The one-dimensional soft-Coulomb model of H₃

Three electrons on a continuous line repel by w(r) = 1/√(r² + 0.5625), in atomic units. Fixed nuclei of charges 1, 1 and 1 at x = −3, 0 and 3 attract each with v(x) = −1/√((x + 3)² + 0.5625) − 1/√(x² + 0.5625) − 1/√((x − 3)² + 0.5625). E is the lowest doublet, and E′ the lowest quartet. Nuclear repulsion is not included.

Bounds, including those on v and orbital energies, are rounded outwards (lower ones down, upper ones up). Gaps come from the printed numbers.

Cutting the line at ±11 with Neumann conditions can only lower E, and v ≥ −0.287 outside. With one, two or three electrons out there, their repulsion dropped and the rest bounded as below, the energy is at least −2.718 − 0.287 = −3.005, −1.597 − 2 × 0.287 = −2.171 or −3 × 0.287 = −0.861. So a lower bound for |x| < 11 holds on the whole line, up to −3.005.

At the nuclei, v(0) = −1/√9.5625 − 4/3 − 1/√9.5625 = −1.980 and v(3) = −1/√36.5625 − 1/√9.5625 − 4/3 = −1.822. Inside the cuts, orbitals 1 to 5 have energies of at least −1.597, −1.390, −1.230, −0.789, −0.569. Dropping w gives E ≥ −2 × 1.597 − 1.390 = −4.584.

A preliminary trial state gives E ≤ −3.39. Bazley's inequality w ≥ P[P(w + c)⁻¹P]⁻¹P − c holds for any projection P and shift c > 0. If P keeps the orbital products with energy under the cutoff −3.39 + 3c, all others stay at or above −3.39, and a finite matrix gives the bound. Projected singly, the pairs in the orbitals (1,1,2), even or odd under exchange, would trade means for harmonic means:
pair | number | ⟨w⟩ | 1/⟨1/(w + 0.05)⟩ − 0.05
(1,1) even | 1 | 0.702 | 0.531
(1,2) odd | 1.5 | 0.474 − 0.145 ≈ 0.329 | 0.282
(1,2) even | 0.5 | 0.474 + 0.145 ≈ 0.619 | 0.473
First order is about −4.584 + 0.702 + 1.5 × 0.329 + 0.5 × 0.619 ≈ −3.079. The cutoff −3.24 keeps 35 doublets and gives −3.405. The best trial state's main configurations in the first eight orbitals have these uncertified weights.
orbitals | energy | in that matrix's lowest state | in the best trial state
(1,1,2) | −2 × 1.597 − 1.390 = −4.584 | 0.5864 | 0.5617
(1,2,3) | −1.597 − 1.390 − 1.230 = −4.217 | 0.3060 | 0.3133
(2,3,3) | −1.390 − 2 × 1.230 = −3.850 | 0.0389 | 0.0423
(1,1,4) | −2 × 1.597 − 0.789 = −3.983 | 0.0393 | 0.0409
(1,3,4) | −1.597 − 1.230 − 0.789 = −3.616 | 0.0167 | 0.0192
(1,2,5) | −1.597 − 1.390 − 0.569 = −3.556 | 0.0077 | 0.0091
(3,3,4) | −2 × 1.230 − 0.789 = −3.249 | 0.0029 | 0.0037
all others | – | 0.0021 | 0.0098

Rayleigh–Ritz with walls at ±11 gives upper bounds, and gaps are relative to w's effect, 1.19.
c | cutoff | Neumann states | lower | upper | gap | time
0.05 | −3.24 | 35 | −3.405 | −3.384 | 1.8% | 30 ms
0.3 | −2.49 | 107 | −3.3979 | −3.3942 | 0.31% | 40 ms
0.7 | −1.29 | 384 | −3.3962 | −3.3950 | 0.10% | 90 ms
1.5 | 1.11 | 1433 | −3.39557 | −3.39534 | 0.019% | 1.0 s
So −3.39557 ≤ E ≤ −3.39534. Removing electrons in turn (the least spin is lowest, by Lieb–Mattis) leaves H₃⁺ in [−2.71735, −2.71734], costing 0.67799 to 0.67823, then H₃²⁺ in [−1.59695, −1.59694], costing 1.12039 to 1.12041.

The same method encloses the other state.
state | bound without w (inside the cuts) | main orbitals and weight | lower | upper | minus E
lowest quartet | −4.217 | (1,2,3), 92% | −3.30972 | −3.30960 | [0.08562, 0.08597]

Moving the three nuclei gives:
spacings | nuclear repulsion | that plus E | E′ − E
2, 2 | 2w(2) + w(4) = 1.1820 | [−2.6795, −2.6774] | [0.31914, 0.32197]
2.5, 2.5 | 2w(2.5) + w(5) = 0.9640 | [−2.6265, −2.6253] | [0.17559, 0.17723]
3, 3 | 2w(3) + w(6) = 0.812141 | [−2.58343, −2.58319] | [0.08562, 0.08597]
3.5, 3.5 | 2w(3.5) + w(7) = 0.7008 | [−2.55997, −2.55949] | [0.03732, 0.03810]
4.5, 4.5 | 2w(4.5) + w(9) = 0.5491 | [−2.54648, −2.54640] | [0.00594, 0.00610]
The total rises at each step outwards.